Glauber dynamics of the Ising antiferromagnet in a field on the checkerboard lattice

Every site of the checkerboard lattice (each site has 4 axial bonds and 2 diagonal bonds) has a spin + or −. A configuration's weight has a factor 3/4 per bond with equal spins and 5 per +. At rate 1 each site is redrawn given the rest. Bound the generator's least nonzero decay rate Δ, for all large periodic systems whose sides are multiples of 6 cells.

All bounds and ranges are rounded outwards (lower limits down, upper ones up). The percentage width comes from the printed bounds.

Dobrushin's bound. A one-site difference between two coupled copies heals at rate 1. It spreads to a neighbour no faster than its influence, the total variation by which it changes that neighbour's law. So Δ ≥ 1 − Σ influence. Throughout, outside neighbours are treated as independent, even if shared or adjacent, which only adds cases. A site's law, as one neighbour (the partner) changes, with one row for each value of its odds:
other neighbours | odds +:− without the partner | P(+) if the partner is +, − | influence (decimals rounded up)
axial bond:
axial +++, diagonal ++ | 1215:1024 | 3645/7741, 405/661 | 0.1419
axial +++, diagonal +− | 135:64 | 405/661, 45/61 | 0.1250
axial +++, diagonal −− | 15:4 | 45/61, 5/6 | 35/366
axial ++−, diagonal −− | 20:3 | 5/6, 80/89 | 35/534
axial +−−, diagonal −− | 320:27 | 80/89, 1280/1361 | 0.0417
axial −−−, diagonal −− | 5120:243 | 1280/1361, 20480/21209 | 0.0252
diagonal bond:
axial ++++, diagonal + | 1215:1024 | 3645/7741, 405/661 | 0.1419
axial ++++, diagonal − | 135:64 | 405/661, 45/61 | 0.1250
axial +++−, diagonal − | 15:4 | 45/61, 5/6 | 35/366
axial ++−−, diagonal − | 20:3 | 5/6, 80/89 | 35/534
axial +−−−, diagonal − | 320:27 | 80/89, 1280/1361 | 0.0417
axial −−−−, diagonal − | 5120:243 | 1280/1361, 20480/21209 | 0.0252
With the largest influences rounded up, 1 − (4·0.1419 + 2·0.1419) gives Δ ≥ 0.1486.

Pairs. Minus the generator is a sum H of projectors hₓ = 1 − (conditional average over site x), which commute unless adjacent, so H² ≥ H + Σ{h,h′} over bonds. Also {h,h′} ≥ −c(h + h′), with c the two sites' maximal correlation given the rest. The largest distinct values:
bond | their odds without each other | joint weights | c²
axial | 1215:1024, 1215:1024 | [[1476225,1658880], [1658880,1048576]] | 0.02012
diagonal | 1215:1024, 1215:1024 | [[1476225,1658880], [1658880,1048576]] | 0.02012
So the largest c on each bond equals the largest influence, and this gains nothing on Dobrushin.

The coefficient of h may depend on the other sites, which h leaves alone. An exact check shows {h,h′} + ah + a′h′ ≥ 0 with these a, listed by the site's odds without its partner, for partner +, −:
diagonal bond: 1215:1024 → 0.114, 0.177; 5120:243 → 0.022, 0.133; 135:64 → 0.101, 0.183; 320:27 → 0.036, 0.131; 15:4 → 0.079, 0.172; 20:3 → 0.056, 0.152
axial bond: 1215:1024 → 0.114, 0.177; 5120:243 → 0.023, 0.104; 135:64 → 0.101, 0.183; 320:27 → 0.036, 0.132; 15:4 → 0.079, 0.172; 20:3 → 0.056, 0.152
Over its bonds, a site's a add up, for example, to 2·0.114 + 4·0.114 = 0.684 amid axial ++++, diagonal ++; 2·0.101 + 0.177 + 3·0.101 = 0.682 amid axial +++−, diagonal ++; 0.177 + 0.101 + 4·0.101 = 0.682 amid axial ++++, diagonal +−; 0.183 + 0.079 + 0.183 + 3·0.079 = 0.682 amid axial +++−, diagonal +−; 2·0.079 + 2·0.183 + 2·0.079 = 0.682 amid axial ++−−, diagonal ++; 0.172 + 0.056 + 2·0.172 + 2·0.056 = 0.684 amid axial ++−−, diagonal +−; 2·0.183 + 4·0.079 = 0.682 amid axial ++++, diagonal −−. The largest possible sum is 0.684, so Δ ≥ 0.316.

Clusters. A semidefinite program shares the products in H² among the bonds and the connected sets of k sites, so that each set's Σb{h,h′} + Σah is ≥ 0 for every boundary. Then Δ ≥ 1 − Σa, summed over the sets that contain a site.
k | shapes | boundary cases | Δ ≥ (each a constant) | Δ ≥ (each a depends on the neighbours) | unknowns in the latter | seconds
2 | 2 | 42 | 0.1489 | 0.321 | 24 | 0.04
3 | 4 | 507 | 0.577 | 0.624 | 166 | 1
Without the positive products of non-neighbours, k = 3 gives 0.624.

Upper bound. Δ ≤ ⟨H²⟩/⟨H⟩ for any test function. Take Σεₓuₓ, with u = 1, −1 on +, − and ε having phases in multiples of π/3 whose differences have mean cosine −1/4 on axial bonds and −1/2 on diagonal bonds (averaging over the pattern's symmetric images gives every such bond that mean). With dₓ = hₓuₓ, the ratio is 1 + 2Σ_bonds Re(ε*ε′)⟨dd′⟩/Σ_sites |ε|²⟨d²⟩. Each average lies between its extremes over all boundary conditions of a surrounding patch:
patch | ⟨d²⟩ | ⟨dd′⟩ axial | ⟨dd′⟩ diagonal | Δ ≤
10 sites (0.02 s) | 0.699 to 0.913 | 0.071 to 0.117 | 0.069 to 0.119 | 0.847
14 sites (0.04 s) | 0.713 to 0.884 | 0.072 to 0.11 | 0.072 to 0.11 | 0.838
20 sites (0.7 s) | 0.739 to 0.832 | 0.0778 to 0.0975 | 0.076 to 0.101 | 0.816
Per cell, the last is 1 + (−2·0.0778 − 2·0.076)/(2·0.832). So 0.624 ≤ Δ ≤ 0.816, a width of 24% of the upper bound.